Using the spin of an open shell in a 2-RDM bound: 6 electrons in 6 orbitals of triplet glyoxylic acid with its C2–C3 bond stretched to 1.65 Å

Triplet glyoxylic acid (C₂H₂O₃, SMILES O=CC(=O)O, with its heavy atoms numbered from the left), with its C2–C3 bond stretched from 1.46 to 1.65 Å. It lies in the xy plane. Bond lengths in Å: O1–C2 1.24; C3–O4 1.22; C3–O5 1.34. We keep 6 electrons in 6 localized ROHF/6-31G orbitals of the triplet, and freeze the other 32. Filled in the mean field: 1 = σ(C3–O5), 2 = πz(C3–O4). Half filled: 3 = p(O1), 4 = πz*(O1–C2). Empty: 5 = πz*(C3–O4), 6 = σ*(C3–O5).

H = Σ h_pq E_pq + ½ Σ (pq|rs)(E_pq E_rs − δ_qr E_ps), where E_pq = a_p†a_q + b_p†b_q, and a and b annihilate up and down electrons. Our bounds are for this finite model, defined by these rounded integrals, with h_pq = h_qp, (pq|rs) = (qp|rs) = (rs|pq) and all others zero. Repulsion integrals under 3 were replaced by their mean field. All energies are in millihartree.
h11 = −3069, h22 = −2225, h33 = −1805, h44 = −1684, h55 = −1978, h66 = −1884, h16 = −74, h24 = 24, h25 = −134, h36 = −12, h45 = 149
(11|11) = 833, (11|22) = 336, (11|33) = 214, (11|44) = 247, (11|55) = 448, (11|66) = 709, (22|22) = 594, (22|33) = 174, (22|44) = 241, (22|55) = 478, (22|66) = 383, (33|33) = 734, (33|44) = 390, (33|55) = 223, (33|66) = 211, (44|44) = 470, (44|55) = 296, (44|66) = 256, (55|55) = 511, (55|66) = 480, (66|66) = 675
(12|12) = 7, (13|13) = 3, (15|15) = 19, (16|16) = 176, (24|24) = 20, (25|25) = 131, (26|26) = 10, (34|34) = 8, (35|35) = 3, (36|36) = 3, (45|45) = 46, (56|56) = 30
(11|13) = −21, (11|16) = −80, (11|24) = −16, (11|25) = 93, (11|36) = 21, (11|45) = −50, (22|13) = −4, (22|16) = 64, (22|24) = 56, (22|25) = −91, (22|36) = −9, (22|45) = −78, (33|13) = 21, (33|16) = 10, (33|24) = −22, (33|25) = 21, (33|45) = 59, (44|13) = 8, (44|16) = 24, (44|24) = −27, (44|25) = 21, (44|36) = −3, (44|45) = 71, (55|13) = −3, (55|16) = 72, (55|24) = 7, (55|25) = 34, (55|45) = −56, (66|13) = −16, (66|16) = −19, (66|24) = −11, (66|25) = 85, (66|36) = 13, (66|45) = −57
(12|15) = 10, (12|26) = 7, (12|56) = 13, (13|16) = 11, (13|45) = 3, (14|15) = −3, (15|26) = 11, (15|35) = 3, (15|46) = −3, (15|56) = 18, (16|25) = 24, (16|36) = −11, (16|45) = −8, (24|25) = −45, (24|45) = −15, (25|36) = 5, (25|45) = 8, (26|56) = 14, (35|56) = 3, (46|56) = −6

How cheaply can we narrow the window on the energy E of the lowest triplet, and how much comes from its spin alone? The variational 2-RDM (two-electron reduced density matrix) lower bound, or bootstrap, is a semidefinite program. Its unknowns are the one- and two-body moments (expectation values), and it minimizes ⟨H⟩ under conditions that the true state meets. The moments that it finds, the minimizer, need not be those of any state. They can be taken real, and averaged over spin rotations and the changes of orbitals' signs that leave H unchanged. For an open shell, averaging over rotations makes the program smaller but the bound weaker. We start with the sum rules ⟨N⟩ = 6, ⟨E_pq N⟩ = 6⟨E_pq⟩ and ⟨S²⟩ = 2, and with ⟨O†O⟩ ≥ 0 for every O that removes two electrons (the P condition), adds two (Q) or moves one (G). Our plan from the start is to take the state with Sz = S in place of the average over rotations. In the first step we compare that with some cheap conditions, and then we set a target for the gap. At each later step we try further conditions, going on to larger ones, up to a limit, if none gains much. We shortlist them by their results, and from that list keep the cheapest that meets the target, or else the cheapest that gains at least nine tenths as much as the best.

For orbital 1, say, α1 = a1†a1, β1 = b1†b1, α1′ = 1 − α1, n1 = E11, m1 = 2 − n1, q1 = n1 − 1, S1 is its spin, and s1 and d1 project on single and double occupation. A configuration lists the number of electrons in each orbital. The upper bound comes from a trial state, here the lowest triplet eigenvector, at −9245.513. Its main configurations, with their weights rounded down, are 221100 96.4%, 201120 1.9%, 021102 0.51%, 211110 0.48%, 201210 0.35%, 211200 0.11%. Numbers are computed in floating point unless they are called proved. Proved bounds are rounded outwards. Unproved energies and gains can be off by 1 in their last digit, as we round them so that they add up. Working uses the printed numbers, an expectation value given without working uses the unrounded moments, and a 0 may be a small number rounded.

Step 1. P, Q and G give −9249.269, which leaves a gap of 3.756. We show a few of the moments, rounded, in units of 10⁻⁴. We mostly pick ones that differ a lot from the trial state's, or that a test below depends on.
moment | meaning | trial state | minimizer
d5 | πz*(C3–O4) doubly occupied | 198 | 261
S2·S3 | spin correlation of πz(C3–O4) and p(O1) | 15 | 111
S2·S4 | spin correlation of πz(C3–O4) and πz*(O1–C2) | 7 | −33
S3·S5 | spin correlation of p(O1) and πz*(C3–O4) | 7 | 86
S4·S5 | spin correlation of πz*(O1–C2) and πz*(C3–O4) | −34 | −149
E52 | an electron from πz(C3–O4) to πz*(C3–O4) | 526 | 518
E54 | an electron from πz*(O1–C2) to πz*(C3–O4) | 44 | −117
Against the trial state, the minimizer changes the terms of H that move no electrons by +7.84. Among the others, it saves most on moving an electron from πz*(O1–C2) to πz*(C3–O4) (−3.09), then an electron from πz(C3–O4) to πz*(C3–O4) (−1.59), then a pair from σ(C3–O5) to σ*(C3–O5) (−1.49).

In this step we search separately for inequalities that involve the total spin, and reserve up to two numbered tests for them, even if other kinds of test promise more. To find the other numbered tests, we scan thousands of simple inequalities at the minimizer, and pick a few that it breaks, favouring short ones with a large estimated gain.

(1) Let T = S3 + S6, the spin of p(O1) and σ*(C3–O5), and R = S − T. They must couple to spin 1, so T·S = ½(S² + T² − R²) is 0 if T² = 0, and otherwise has these ranges: T² = ¾, −½ to 1; T² = 2, −1 to 2. So 4 T² − 3 T·S ≥ 0.
⟨T²⟩ = ⟨¾ s3 + ¾ s6 + 2 S3·S6⟩ = ¾(9964) + ¾(2) + 2(9) = 7492.5
⟨T·R⟩ = ⟨S1·S3 + S2·S3 + S3·S4 + S3·S5 + S1·S6 + S2·S6 + S4·S6 + S5·S6⟩ = 8 + 111 + 2479 + 86 + (−1) + 2 + 19 + 0 = 2704
With T·S = T² + T·R, ⟨4 T² − 3 T·S⟩ = ⟨T² − 3 T·R⟩ = 7492.5 − 3(2704) = −619.5, which is impossible. The trial state gives 18.2.

(2) While p(O1) holds one electron, the other orbitals have spin ½ or 3/2, to make 1 in all. Then S3·S = ½(S² + S3² − (S − S3)²) is 1 or −½. So S3·S ≤ s3.
⟨S3·S⟩ = ⟨¾ s3 + S1·S3 + S2·S3 + S3·S4 + S3·S5 + S3·S6⟩ = ¾(9964) + 8 + 111 + 2479 + 86 + 9 = 10166
⟨s3 − S3·S⟩ = 9964 − 10166 = −202, which is impossible. The trial state gives 0.

(3) An odd number of electrons in πz*(O1–C2) leaves a net spin. With Y = q4 and T = S4 + 2 S5, Y + 2Tz is odd, so its square is at least 1, and averaging over rotations gives 3Y² + 4T² ≥ 3.
⟨Y²⟩ = ⟨1 − s4⟩ = 10000 − 9875 = 125
⟨T²⟩ = ⟨¾ s4 + 3 s5 + 4 S4·S5⟩ = ¾(9875) + 3(29) + 4(−149) ≈ 6897
⟨3Y² + 4T² − 3⟩ = 3(125) + 4(6897) − 30000 = −2037, which is impossible. The trial state gives 569. Mixing in 2037/2606 ≈ 78% of the trial state would repair it, so alone it can close at most that much of the gap.

Erdahl's T1 condition is ⟨O†O + OO†⟩ ≥ 0 for any sum O of products of three annihilators. The three-body terms cancel. T2 is like T1, but for products of a creator followed by two annihilators. Braces limit O to some orbitals. Three sets in braces give the orbitals for each of O's three factors. Doublet or quartet limits O to that spin. We can ask that a few orbitals have a positive reduced density matrix, with only the electron numbers and spins that the other orbitals can complete. Its higher moments are new unknowns, shared with any other condition on those orbitals. Three-positivity is ⟨O†O⟩ ≥ 0 for every O with terms of degree one and three, with the three-body moments as new unknowns.
A condition's cost is its number of Lagrange multipliers: one for an equation or inequality, and r(r + 1)/2 for each spin block with r rows, which makes 2034 for P, Q and G. Its least eigenvalue is that of its matrix at the current minimizer, in the moments' units, with a row for each distinct product of operators. Its gain is the rise in the bound when we add it and solve again. A density matrix has a row for each allowed state. Higher moments are chosen to make the least eigenvalue as large as possible, even where kept conditions share them.
Instead of averaging over rotations, we can take the member |ψ⟩ of the multiplet with Sz = S. Its up and down moments are then separate unknowns, the sum rules say that N↑ − 4, N↓ − 2 and S₊ = Σ a_p†b_p annihilate it, and each block has one change in Sz instead of one spin.
To search for good orbitals for a type of condition, we estimate the gains of many choices, solve with up to three of the most promising, and list the best. Other candidates may just take the orbitals of a numbered test. In all we solve with 18 conditions, and list 11.
condition | cost | least eigenvalue | gain
(3) alone | 1 | – | 0.306
(1) alone | 1 | – | 0.381
(2) alone | 1 | – | 0.376
(2) for every choice of orbitals | 6 | – | 0.405
density matrix of {4,5} | 15 | −21 | 0.361
(1) for every choice of orbitals | 15 | – | 0.528
quartet T2 on {1,2,4,5} | 300 | −96 | 0.911
T1 on {2,5}{1,2,4}{1,2,3,5,6} | 846 | −145 | 2.297
three-positivity on {2,4,5} | 1094 | −98 | 1.399
T2 on {2,3,4,5}†{2,5}{2,3,4,5} | 1386 | −133 | 1.358
P, Q and G for Sz = S | 5772 | – | 2.584
Taking Sz = S gains most in this table, but we put a low cap on the others' cost. Adding all of T1 instead would gain 3.320 at a cost of 2695. As planned, we take Sz = S from now on, and the gap falls to 1.172. We set a target of 0.2.

Step 2. The unit is now 10⁻⁵.
moment | meaning | trial state | minimizer
m1m2 | holes in σ(C3–O5) times holes in πz(C3–O4) | 119 | 657
m2n6 | holes in πz(C3–O4) times electrons in σ*(C3–O5) | 124 | 641
α2 − β2 | spin density of πz(C3–O4) | 578 | 632
α4 − β4 | spin density of πz*(O1–C2) | 99134 | 99057
E61² | a pair from σ(C3–O5) to σ*(C3–O5) | −14501 | −14945

The negative eigenvalues of the whole T1 matrix, over spin orbitals, add up to −1639 in those units, with most weight on products of the orbitals 156 (16%), 126 (13%), 256 (12%) and 125 (8%). Those of T2 add up to −8622, led by 2†16 (6%), 1†16 (5%), 5†16 (5%) and 6†16 (5%).

(4) This tests the amplitude for moving two electrons from σ(C3–O5) and πz*(C3–O4) to πz(C3–O4) and σ*(C3–O5) with the T2 operators u = a2†a1a6, v = b5†a6b6 and w = b1†b2a6, writing (u,v) for ⟨u†v + vu†⟩.
(u,u) = ⟨α1α2′α6 + α1′α2α6′⟩ = ⟨α1′ − α1′α2′ − α1′α6 + α2′α6⟩ = 601 − 124 − 600 + 129 = 6
(v,v) = ⟨β5′α6β6 + β5α6′β6′⟩ = ⟨β5 − β5α6 − β5β6 + α6β6⟩ = 2343 − 124 − 106 + 594 = 2707
(w,w) = ⟨β1′β2α6 + β1β2′α6′⟩ = ⟨β2′ − β1′β2′ + β1′α6 − β2′α6⟩ = 3044 − 191 + 605 − 216 = 3242
(u,v) = ⟨−a2†b6†b5a1⟩ = 374
(u,w) = ⟨a2†b2†b1a1⟩ = 287
(v,w) = ⟨−b1†b6†b5b2⟩ = 0
For O = 16u − 2v − w, (O,O) = 256(6) + 4(2707) + 3242 − 64(374) − 32(287) + 4(0) = −17514, which is impossible. The trial state gives 3654.

(5) X = α2′ + β3 + β6 − β1′ takes integer values, so X(X − 1) ≥ 0.
⟨½X(X − 1)⟩ = ⟨β1′ − β1′α2′ − β1′β3 − β1′β6 + α2′β3 + α2′β6 + β3β6⟩ = −11, which is impossible. The trial state gives 6.6. So alone it can close at most 11/17.6 ≈ 62% of the gap.

Spin-resolved P, Q and G count only the part of O|ψ⟩ whose spin equals its Sz = M ≥ 0. With O′ = [S₊, O] and O″ = [S₊, O′], its squared norm is ⟨O†O⟩ − ⟨O′†O′⟩/(2M + 2) + ⟨O″†O″⟩/(2(2M + 2)(2M + 3)). The Brillouin conditions are ⟨[H, E_pq]⟩ = 0, which holds in any eigenstate.
We solve with 12 conditions, and list 10.
condition | cost | least eigenvalue | gain
(5) alone | 1 | – | 0.015
(4) with any coefficients | 6 | −70 | 0.276
Brillouin conditions | 15 | – | 0.000
T2 on {1,2}†{1}{1,5,6} | 230 | −52 | 0.301
T1 on {1,2}{1,5,6}{2,5,6} | 526 | −139 | 0.823
density matrices of {1,2,6}, {1,4,6} and {1,5,6} | 615 | – | 0.704
T1 on {1,2,5,6} | 620 | −140 | 0.840
spin-resolved P | 906 | −2.5 | 0.003
spin-resolved Q | 906 | −7.3 | 0.005
spin-resolved G | 3960 | −20 | 0.035
Nothing comes from the Brillouin conditions, since P, Q and G are the same in any orbitals, so that no rotation of the minimizer can lower its energy. We keep T1 on {1,2}{1,5,6}{2,5,6}, and the gap falls to 0.349.

Step 3. The unit is now 10⁻⁴.
moment | meaning | trial state | minimizer
m1m2 | holes in σ(C3–O5) times holes in πz(C3–O4) | 12 | 81
m2n6 | holes in πz(C3–O4) times electrons in σ*(C3–O5) | 12 | 83
α2 − β2 | spin density of πz(C3–O4) | 58 | 62
α4 − β4 | spin density of πz*(O1–C2) | 9913 | 9907
E61E52 | electrons from σ(C3–O5) to σ*(C3–O5) and from πz(C3–O4) to πz*(C3–O4) | −306 | −332

The negative eigenvalues of T1 add up to −86, led by 256 (14%), 144 (9%), 126 (7%) and 156 (6%). Those of T2 add up to −474, led by 6†16 (6%), 1†16 (5%), 6†14 (4%) and 5†25 (3%).

(6) This tests the amplitude for moving an electron from πz*(O1–C2) to πz*(C3–O4) with the T2 operators u = b1†a2b5, v = b1†a2b4, w = b1†a4b5 and x = b1†a2b2.
(u,u) = ⟨β1′α2β5 + β1α2′β5′⟩ = ⟨α2′ − β1′α2′ + β1′β5 − α2′β5⟩ = 29
(v,v) = ⟨β1′α2β4 + β1α2′β4′⟩ = ⟨α2′ − β1′α2′ + β1′β4 − α2′β4⟩ = 198
(w,w) = ⟨β1′α4β5 + β1α4′β5′⟩ = ⟨1 − β1′ − α4 − β5 + β1′α4 + β1′β5 + α4β5⟩ = 25
(x,x) = ⟨β1′α2β2 + β1α2′β2′⟩ = ⟨β1′ − β1′α2′ − β1′β2′ + α2′β2′⟩ = 252
(u,v) = ⟨b5†b4β1′ − b5†b4α2′⟩ = 78
(u,w) = ⟨−a4†a2 + a4†a2β1′ + a4†a2β5⟩ = 22
(u,x) = ⟨b5†b2β1′ − b5†b2α2′⟩ = 18
(v,w) = ⟨a4†b5†b4a2⟩ = 61
(v,x) = ⟨b4†b2β1′ − b4†b2α2′⟩ = −9
(w,x) = ⟨a4†b5†b2a2⟩ = 23
For O = 8u − 4v + 3w − x, (O,O) = 64(29) + 16(198) + 9(25) + 252 − 64(78) + 48(22) − 16(18) − 24(61) + 8(−9) − 6(23) = −397, which is impossible. The trial state gives 112. So alone it can close at most 397/509 ≈ 78% of the gap.

We solve with 14 conditions, and list 11.
condition | cost | least eigenvalue | gain
(6) alone | 1 | – | 0.008
Brillouin conditions | 15 | – | 0.003
T2 on {1}†{2,4}{2,4,5} | 144 | −5.2 | 0.009
T2 on {2,4,5}†{1,6}{1,6} | 252 | −7.0 | 0.051
T1 on {1,2,5,6} | 620 | −0.68 | 0.017
T1 on {1,2,4,5} | 620 | −4.5 | 0.046
density matrices of {1,4,6}, {1,5,6}, {2,4,5} and {4,5,6} | 820 | – | 0.116
spin-resolved Q | 906 | −0.67 | 0.002
spin-resolved P | 906 | −0.11 | 0.000
T1 on {2,4,5}{2,4,5}{1,4,5,6} | 1178 | −7.8 | 0.108
spin-resolved G | 3960 | −2.1 | 0.009
The last addition has cut the gain of T1 on {1,2,5,6} from 0.840 to 0.017. We keep the density matrices of {1,4,6}, {1,5,6}, {2,4,5} and {4,5,6}, and the gap falls to 0.233.

Step 4. The unit is now 10⁻⁶.
moment | meaning | trial state | minimizer
m1m2 | holes in σ(C3–O5) times holes in πz(C3–O4) | 1187 | 2367
m1q3 | holes in σ(C3–O5) times excess electrons in p(O1) | 31 | 158
α3 − β3 | spin density of p(O1) | 999900 | 999597
α4 − β4 | spin density of πz*(O1–C2) | 991339 | 991112
E61E52 | electrons from σ(C3–O5) to σ*(C3–O5) and from πz(C3–O4) to πz*(C3–O4) | −30577 | −32984
Against the trial state, the minimizer changes the terms of H that move no electrons by +0.402. Among the others, it saves most on moving two electrons from σ(C3–O5) and πz(C3–O4) to πz*(C3–O4) and σ*(C3–O5) (−0.161), then two electrons from σ(C3–O5) to p(O1) and σ*(C3–O5) (−0.052).

The negative eigenvalues of T1 add up to −4090, led by 256 (13%), 156 (10%), 125 (9%) and 126 (8%).

(7) X = α3 + β3 − α1′ takes integer values, so X(X − 1) ≥ 0.
⟨½X(X − 1)⟩ = ⟨α1′ − α1′α3 − α1′β3 + α3β3⟩ = 5751 − 5751 − 114 + 79 = −35, which is impossible. The trial state gives 10.3.

We solve with 12 conditions, and list 10.
condition | cost | least eigenvalue | gain
Brillouin conditions | 15 | – | 0.002
density matrix of {1,3} | 26 | – | 0.001
(7) for every choice of orbitals | 30 | – | 0.001
T1 on {1,2}{1,2}{3,6} | 116 | −62 | 0.017
density matrices of {1,2,3}, {1,3,6} and {3,5,6} | 615 | – | 0.039
T1 on {1,2,4,5} | 620 | −68 | 0.019
spin-resolved P | 906 | −17 | 0.001
spin-resolved Q | 906 | −27 | 0.002
T1 on {2,4,5}{2,4,5}{1,4,5,6} | 1178 | −239 | 0.051
spin-resolved G | 3960 | −195 | 0.017
The last addition has raised the gain of spin-resolved G from 0.009 to 0.017. We keep the density matrices of {1,2,3}, {1,3,6} and {3,5,6}, and the gap falls to 0.194.

T2′ extends T2 by letting each of its two squares add its own single annihilators, on any of the same orbitals, to O.
That meets the target. All three spin-resolved conditions, in place of our additions, would leave 1.132. Leaving out each addition in turn would lose 0.204, 0.143 and 0.039. For comparison, P, Q and G for Sz = S would leave 0.026 with all of T1 at a cost of 8610, or 0.002 with all of T2′ at a cost of 109632.

For the conditions that we kept, the Lagrange multipliers write H as a constant plus terms with nonnegative expectation values (a sum-of-squares certificate, too long to print). Rounding them and the trial state, checking in exact arithmetic and rounding the result outwards proves −9245.708 ≤ E ≤ −9245.513.
Evaluating the certificate in the trial state shows where the remaining gap is, rounded so as to add up: 0.011 in P, 0.013 in Q, 0.072 in G, 0.062 in T1 on {1,2}{1,5,6}{2,5,6}, 0.029 in the density matrices of {1,4,6}, {1,5,6}, {2,4,5} and {4,5,6} and 0.007 in the density matrices of {1,2,3}, {1,3,6} and {3,5,6}.